35 electrons in a two-dimensional parabolic dot

N = 35 electrons have H = Σ½(pᵢ² + rᵢ²) + ΣV(rᵢⱼ) on ℝ², in oscillator units, with V = 0.25/r for each of 595 pair distances r. The ratio of the oscillator length to the effective Bohr radius is thus 0.25. E is the ground-state energy.

Bounds are rounded outwards (lower ones down, upper ones up), and the constants in the tangent and Onsager bounds in the safe direction. Gaps come from the printed numbers.

Filling shells gives 2 × 1 + 4 × 2 + 6 × 3 + 8 × 4 + 10 × 5 + 5 × 6 = 140 for V = 0, of which 139 is internal. Keeping fractions x of the internal kinetic energy and y of the trap leaves 139√(xy).

Tangent: convexity in r² gives 1/r ≥ 3/(2 × 3.1) − r²/(2 × 3.1³). Over 595 pairs that uses 35 × 0.25/3.1³ ≤ 0.29372 of the trap, so E ≥ 1 + 139√0.70628 + 223.125/3.1, at least 189.79.

Pairs: give them 0.02 of the kinetic energy and 0.32 of the trap, as 0.04p²/35 + 0.32r²/70 + 0.25/r each. Its levels are certified to be at least 0.1284 if even and 0.1285 if odd, and the Young diagram [2¹⁷,1] allows the most even pairs, (595 − 272)/2 = 161.5. So E ≥ 1 + 139√(0.98 × 0.68) + 161.5 × 0.1284 + 433.5 × 0.1285 ≥ 190.91. Giving them everything, as Hall and Post do, yields 144.46.

Onsager: centre a countercharge 35 on the centre of mass, ρ = 0, with surface density ∝ √(3.95² − ρ²). In the plane its potential is at least 26.25π(1 − ρ²/31.205)/3.95, and its self-energy is 367.5π/3.95. Spreading each electron on a sphere of radius 3.95/√105 costs at most √105/3.95. As field energy is positive, ΣV + 0.334525 × ½Σρᵢ² ≥ 0.25 × (438.4311 − 90.7958) up to rounding, so E ≥ 1 + 139√0.665475 + 86.9088, at least 201.30.

From above, average the C(12, 5) determinants of least quanta at internal frequency Ω. By relative quanta q, with 1/r in units of √(πΩ/2):
q | pairs | ⟨1/r⟩ | product
0 | 2485/64 | 1 | 38.828
1 | 427035/2816 | 1/2 | 75.823
2 | 149415/2816 | 1/2 | 26.530
3 | 101535/704 | 3/8 | 54.085
4 | 14175/352 | 3/8 | 15.101
5 | 129465/1408 | 5/16 | 28.734
6 | 30135/1408 | 5/16 | 6.688
7 | 27615/704 | 35/128 | 10.726
8 | 4725/704 | 35/128 | 1.835
9 | 20475/2816 | 63/256 | 1.789
10 | 105/256 | 63/256 | 0.101
The sum is 260.240, so the energy is 1 + 69.5(Ω + 1/Ω) + 81.541√Ω, and Ω = 0.77 gives E ≤ 216.33.

Relative to the shift 216.33 − 140, the gaps are 35% for the tangent, 33% for pairs and 20% for Onsager, so 201.30 ≤ E ≤ 216.33.

For other N:
N | free | tangent point | tangent bound | radius | Onsager | Ω | upper
17 | 48 | 2.6 | 61.54 | 3.4 | 62.68 | 0.81 | 68.56
34 | 134 | 3.1 | 181.29 | 3.9 | 191.99 | 0.78 | 206.47
36 | 146 | 3.15 | 198.35 | 3.95 | 210.71 | 0.77 | 226.29
70 | 392 | 3.75 | 562.10 | 4.65 | 619.20 | 0.74 | 655.29